NH₄¹⁰⁺ as a regular pentagon: a two-sided bound from Temple's inequality, with the next level bounded by Sturmians

An electron moves around these fixed nuclei, with positions (x, y, z) in bohr:
  1: charge 7 at (0.005, 0, 0)
  2: charge 1 at (−0.23, 0.324, 0)
  3: charge 1 at (−0.61, 0.2, 0)
  4: charge 1 at (−0.61, −0.2, 0)
  5: charge 1 at (−0.23, −0.324, 0)
E is the ground-state energy. In atomic units, without the constant repulsion between the nuclei, H = −∇²/2 + V, where V is the sum over the nuclei of −(charge)/(distance from the nucleus). Write Δ for ∇².
A variational calculation with many Gaussians gives E ≈ −32.638 (computed). It guides the search, but the proof does not rely on it. The task is to bound E from both sides, without a basis set. Proved bounds are rounded outwards at each step, and the window comes from the printed bounds.

Let E₁ be the next level among states that are even in y and z, as the lowest one is. On these states (H − E)(H − E₁) ≥ 0, as no level lies between. For a trial state with mean ⟨H⟩ < E₁ and variance σ² = ⟨H²⟩ − ⟨H⟩², that gives
  ⟨H⟩ − σ²/(E₁ − ⟨H⟩) ≤ E ≤ ⟨H⟩ (Temple's inequality).
E₁ may be replaced by a proved lower bound that is still above ⟨H⟩, but not by a variational estimate, which is too high. So first bound E₁ from below.

Let T = (k² − ∇²)/2. By the Birman–Schwinger principle, H has as many levels below −k²/2 as −kT⁻¹V has eigenvalues above k. For one nucleus of charge Z, that operator's eigenvalues are Z/n, and its eigenfunctions are the Sturmians of shell n, which are hydrogen-like orbitals that all have the exponent k. Keep the shells n ≤ N on each nucleus, and raise its other eigenvalues to Z/(N + 1). In the inner product ⟨f|T|g⟩, that gives
  −kT⁻¹V ≤ C + F,
where the number C is the sum of Z/(N + 1) over the nuclei, and F is the sum of Z(1/n − 1/(N + 1)) times the projection on each shell that is kept. F has finite rank, so its eigenvalues are those of a small matrix of the Sturmians' overlaps. These are polynomials times exponentials, such as (1 + kR) exp(−kR) for two 1s Sturmians a distance R apart. If C plus F's second largest eigenvalue on these states is at most k, then E₁ ≥ −k²/2. Each step tries one more shell on each group of nuclei, up to N = 3, and keeps the best if it gains enough. Here are the smallest such k, rounded up, as shells are added, where N is listed for the groups of nuclei {1}, {2, 5} and {3, 4}:
  N | size of the matrix | C | k | F's two largest eigenvalues | −k²/2, rounded down
  1, 1, 1 | 3 | 5.500 | 6.23 | 3.609, 0.721 | −19.5
  2, 1, 1 | 5 | 4.333 | 5.91 | 4.796, 1.572 | −17.5 (kept)
  1, 2, 1 | 6 | 5.167 | 6.05 | 3.788, 0.873 | −18.4
  1, 1, 2 | 6 | 5.167 | 6.14 | 3.666, 0.966 | −18.9
  3, 1, 1 | 9 | 3.750 | 5.9 | 5.380, 2.140 | −17.5
  2, 2, 1 | 8 | 4.000 | 5.75 | 4.990, 1.740 | −16.6 (kept)
  2, 1, 2 | 8 | 4.000 | 5.77 | 4.872, 1.768 | −16.7
One more step, not shown, raises the bound by less than 5% of its distance from the computed E, so it is not kept. At k = 5.75, the condition was verified in interval arithmetic, which proves E₁ ≥ −16.6.

Terms that are alike share a coefficient, and are written as sums:
  Σ is over all the nuclei
  Σ_A is over nucleus 1
  Σ_C is over nuclei 3 and 4
  Σ_K is over the pairs (1, 2) and (1, 5), 0.40 apart
  Σ_L is over the pairs (2, 3) and (5, 4), 0.40 apart
  Σ_M is over the pair (3, 4), 0.40 apart
Inside a sum, a is the electron's distance from the first nucleus and b from the second. So |∇a| = 1 and Δa = 2/a, and c = ∇a·∇b is the cosine of the angle between the directions to the two nuclei. Also r² = x² + y² + z².

Now take ψ = P, with P a combination of Slater-like functions, so that Hψ = VP − ΔP/2. The variance is the mean square of Hψ/ψ − ⟨H⟩, the deviation of the local energy. The tables of regions show where that is large, but do not steer the search. Each round scans a fixed list of functions, with exponents and constants sized from the variational calculation, skipping any that are nearly combinations of those in use. Of the candidates that do not raise ⟨H⟩ too far, it keeps the one that gives the least σ². The others shown are sampled afterwards, favouring a low σ² or ⟨H⟩ but leaving out near-ties with the one kept. These rounds are only computed, and the last state is then treated rigorously.

Using the computed E, draw an exponent at random near 0.9√(−2E), and round it. Start with equal orbitals on all the nuclei, P = Σ(exp(−7a)).
Then ⟨H⟩ ≈ −18.39 and σ² ≈ 820. Temple's correction is about 820/1.8 ≈ 460.

Round 1. The variance comes from these regions:
  region | probability | share of σ² | mean deviation there
  within 0.1 of nucleus 1 | 2% | 3% | −32
  within 0.1 of nucleus 2 or 5 | 5% | 38% | 50
  within 0.1 of nucleus 3 or 4 | 5% | 42% | 60
  in between | 70% | 14% | −4
  over 0.3 from every nucleus | 18% | 3% | −10
Some of the candidates have these Laplacians:
  f = exp(−10√(0.1 + r²)), Δf = (100r²/(0.1 + r²) + 10r²/((0.1 + r²)√(0.1 + r²)) − 30/√(0.1 + r²)) exp(−10√(0.1 + r²)).
  f = Σ_K(exp(−7a)/(0.5 + b)), Δf = Σ_K((−14/(a(0.5 + b)) + 49/(0.5 + b) − 2/(b(0.5 + b)²) + 14c/(0.5 + b)² + 2/(0.5 + b)³) exp(−7a)).
  f = Σ_K(exp(−7a − 3.5b)), Δf = Σ_K((−14/a − 7/b + 61.25 + 49c) exp(−7a − 3.5b)).
  f = Σ_K((a − b) exp(−7a)), Δf = Σ_K((2/a − 2/b − 28 + 14b/a + 49a − 49b + 14c) exp(−7a)).
  f = Σ_C(exp(−7a)), Δf = Σ_C((49 − 14/a) exp(−7a)).
With the coefficients that minimize σ² for each of the 90 candidates, the results include:
  function | its coefficient | ⟨H⟩ | σ²
  exp(−10√(0.1 + r²)) | 74 | −29.55 | 424
  Σ_K(exp(−7a)/(0.5 + b)) | 140 | −32.56 | 5.21
  Σ_K(exp(−7a − 3.5b)) | 450 | −30.82 | 113
  Σ_K((a − b) exp(−7a)) | −9.8 | −28.73 | 493
  Σ_C(exp(−7a)) | −0.44 | −20.72 | 788
Keep Σ_K(exp(−7a)/(0.5 + b)). Rounded, P = Σ(exp(−7a)) + 100 Σ_K(exp(−7a)/(0.5 + b)).
Then ⟨H⟩ ≈ −32.56 and σ² ≈ 5.2. Temple's correction is about 5.2/16 ≈ 0.33.

Round 2. The variance comes from these regions:
  region | probability | share of σ² | mean deviation there
  within 0.1 of nucleus 1 | 17% | 21% | 1.0
  within 0.1 of nucleus 2 or 5 | 1% | 9% | 6
  over 0.3 from every nucleus | 12% | 9% | −1.9
  elsewhere | 70% | 61% | within ±0.05
Some of the candidates have these Laplacians:
  f = y² exp(−7√(0.03 + r²))/(0.03 + r²), Δf = (2/(0.03 + r²) − 49y²/((0.03 + r²)√(0.03 + r²)) − 14y²/(0.03 + r²)² + 49r²y²/(0.03 + r²)² + 35r²y²/((0.03 + r²)²√(0.03 + r²)) + 8r²y²/(0.03 + r²)³) exp(−7√(0.03 + r²)).
  f = Σ_K(exp(−7a)/(0.2 + b)), Δf = Σ_K((−14/(a(0.2 + b)) + 49/(0.2 + b) − 2/(b(0.2 + b)²) + 14c/(0.2 + b)² + 2/(0.2 + b)³) exp(−7a)).
  f = Σ_M((a + b)² exp(−3.5a − 3.5b)), Δf = Σ_M((4(a + b)/a − 7(a + b)²/a + 4(a + b)/b − 7(a + b)²/b + 4(1 + c) − 28(1 + c)(a + b) + 24.5(1 + c)(a + b)²) exp(−3.5a − 3.5b)).
With the coefficients that minimize σ² for each of the 89 candidates, the results include:
  function | its coefficient | ⟨H⟩ | σ²
  y² exp(−7√(0.03 + r²))/(0.03 + r²) | −12 | −32.559 | 5.07
  Σ_K(exp(−7a)/(0.2 + b)) | −14 | −32.612 | 2.27
  Σ_M((a + b)² exp(−3.5a − 3.5b)) | 33 | −32.568 | 4.88
  Σ_K(exp(−7a − 3.5b)) | −69 | −32.615 | 1.00
Keep Σ_K(exp(−7a − 3.5b)). Rounded, P = Σ(exp(−7a)) + 80 Σ_K(exp(−7a)/(0.5 + b)) − 70 Σ_K(exp(−7a − 3.5b)).
Then ⟨H⟩ ≈ −32.614 and σ² ≈ 1.0. Temple's correction is about 1.0/16 ≈ 0.063.

Round 3. The variance comes from these regions:
  region | probability | share of σ² | mean deviation there
  within 0.1 of nucleus 1 | 17% | 21% | 0.7
  within 0.1 of nucleus 2 or 5 | under 0.5% | 5% | −3.1
  within 0.1 of nucleus 3 or 4 | under 0.5% | 10% | 11
  in between | 70% | 55% | −0.1
  over 0.3 from every nucleus | 13% | 9% | −0.1
Some of the candidates have these Laplacians:
  f = Σ_K(exp(−3.5a − 3.5b)), Δf = Σ_K((−7/a − 7/b + 24.5(1 + c)) exp(−3.5a − 3.5b)).
  f = Σ_K(exp(−3.5a − 3.5b)/(a + b)), Δf = Σ_K((−7/(a(a + b)) − 7/(b(a + b)) + 24.5(1 + c)/(a + b) − 2/(a(a + b)²) − 2/(b(a + b)²) + 14(1 + c)/(a + b)² + 4(1 + c)/(a + b)³) exp(−3.5a − 3.5b)).
  f = Σ_K(ab exp(−3.5a − 3.5b)), Δf = Σ_K((2a/b + 2b/a − 7a(2 + c) − 7b(2 + c) + 2c + 24.5ab(1 + c)) exp(−3.5a − 3.5b)).
With the coefficients that minimize σ² for each of the 88 candidates, the results include:
  function | its coefficient | ⟨H⟩ | σ²
  Σ_K(exp(−3.5a − 3.5b)) | 8.7 | −32.626 | 0.585
  Σ_M(exp(−7b)/(0.2 + a) + exp(−7a)/(0.2 + b)) | −0.35 | −32.616 | 0.843
  Σ_K(exp(−3.5a − 3.5b)/(a + b)) | 5.7 | −32.617 | 0.708
  Σ_K(ab exp(−3.5a − 3.5b)) | 15 | −32.620 | 0.892
Keep Σ_K(exp(−3.5a − 3.5b)). Rounded, P = Σ(exp(−7a)) + 130 Σ_K(exp(−7a)/(0.5 + b)) − 120 Σ_K(exp(−7a − 3.5b)) + 8.7 Σ_K(exp(−3.5a − 3.5b)).
Then ⟨H⟩ ≈ −32.626 and σ² ≈ 0.60. Temple's correction is about 0.60/16 ≈ 0.038.

Round 4. The variance comes from these regions:
  region | probability | share of σ² | mean deviation there
  within 0.1 of nucleus 1 | 17% | 33% | −0.1
  within 0.1 of nucleus 2 or 5 | 1% | 2% | −1.0
  within 0.1 of nucleus 3 or 4 | under 0.5% | 2% | 2
  in between | 69% | 50% | within ±0.05
  over 0.3 from every nucleus | 13% | 13% | 0.2
Some of the candidates have these Laplacians:
  f = exp(−7√(0.03 + r²)), Δf = (49r²/(0.03 + r²) + 7r²/((0.03 + r²)√(0.03 + r²)) − 21/√(0.03 + r²)) exp(−7√(0.03 + r²)).
  f = Σ_L(exp(−7a − 3.5b)), Δf = Σ_L((−14/a − 7/b + 61.25 + 49c) exp(−7a − 3.5b)).
  f = x exp(−10√(0.1 + r²)), Δf = (100r²x/(0.1 + r²) + 10r²x/((0.1 + r²)√(0.1 + r²)) − 50x/√(0.1 + r²)) exp(−10√(0.1 + r²)).
  f = x exp(−7√(0.1 + r²))/(0.1 + r²), Δf = (−35x/((0.1 + r²)√(0.1 + r²)) − 10x/(0.1 + r²)² + 49r²x/(0.1 + r²)² + 35r²x/((0.1 + r²)²√(0.1 + r²)) + 8r²x/(0.1 + r²)³) exp(−7√(0.1 + r²)).
  f = Σ_A(exp(−7a)/(0.5 + a)), Δf = Σ_A((−14/(a(0.5 + a)) + 49/(0.5 + a) − 2/(a(0.5 + a)²) + 14/(0.5 + a)² + 2/(0.5 + a)³) exp(−7a)).
With the coefficients that minimize σ² for each of the 86 candidates, the results include:
  function | its coefficient | ⟨H⟩ | σ²
  exp(−7√(0.03 + r²)) | −27 | −32.6289 | 0.320
  Σ_M((a + b)² exp(−3.5a − 3.5b)) | 2.7 | −32.6267 | 0.578
  Σ_L(exp(−7a − 3.5b)) | 6.2 | −32.6261 | 0.542
  x exp(−10√(0.1 + r²)) | −220 | −32.6317 | 0.460
  x exp(−7√(0.1 + r²))/(0.1 + r²) | −7.2 | −32.6296 | 0.531
  Σ_A(exp(−7a)/(0.5 + a)) | 15 | −32.6281 | 0.330
Keep exp(−7√(0.03 + r²)). Rounded, P = Σ(exp(−7a)) + 250 Σ_K(exp(−7a)/(0.5 + b)) − 270 Σ_K(exp(−7a − 3.5b)) + 34 Σ_K(exp(−3.5a − 3.5b)) − 27 exp(−7√(0.03 + r²)).
Then ⟨H⟩ ≈ −32.629 and σ² ≈ 0.32. Temple's correction is about 0.32/16 ≈ 0.020.
One more round finds a smaller σ², but it is below the search's preset floor on σ², so that state is not kept, and the search stops.

For the last state kept, integration with interval arithmetic on boxes, with separate bounds at the nuclei and far away, gives −32.6307 ≤ ⟨H⟩ ≤ −32.6273 and σ² ≤ 0.323. Temple's correction is at most 0.323/16.0 ≤ 0.0202, which proves −32.6509 ≤ E ≤ −32.6273, a window of 0.024.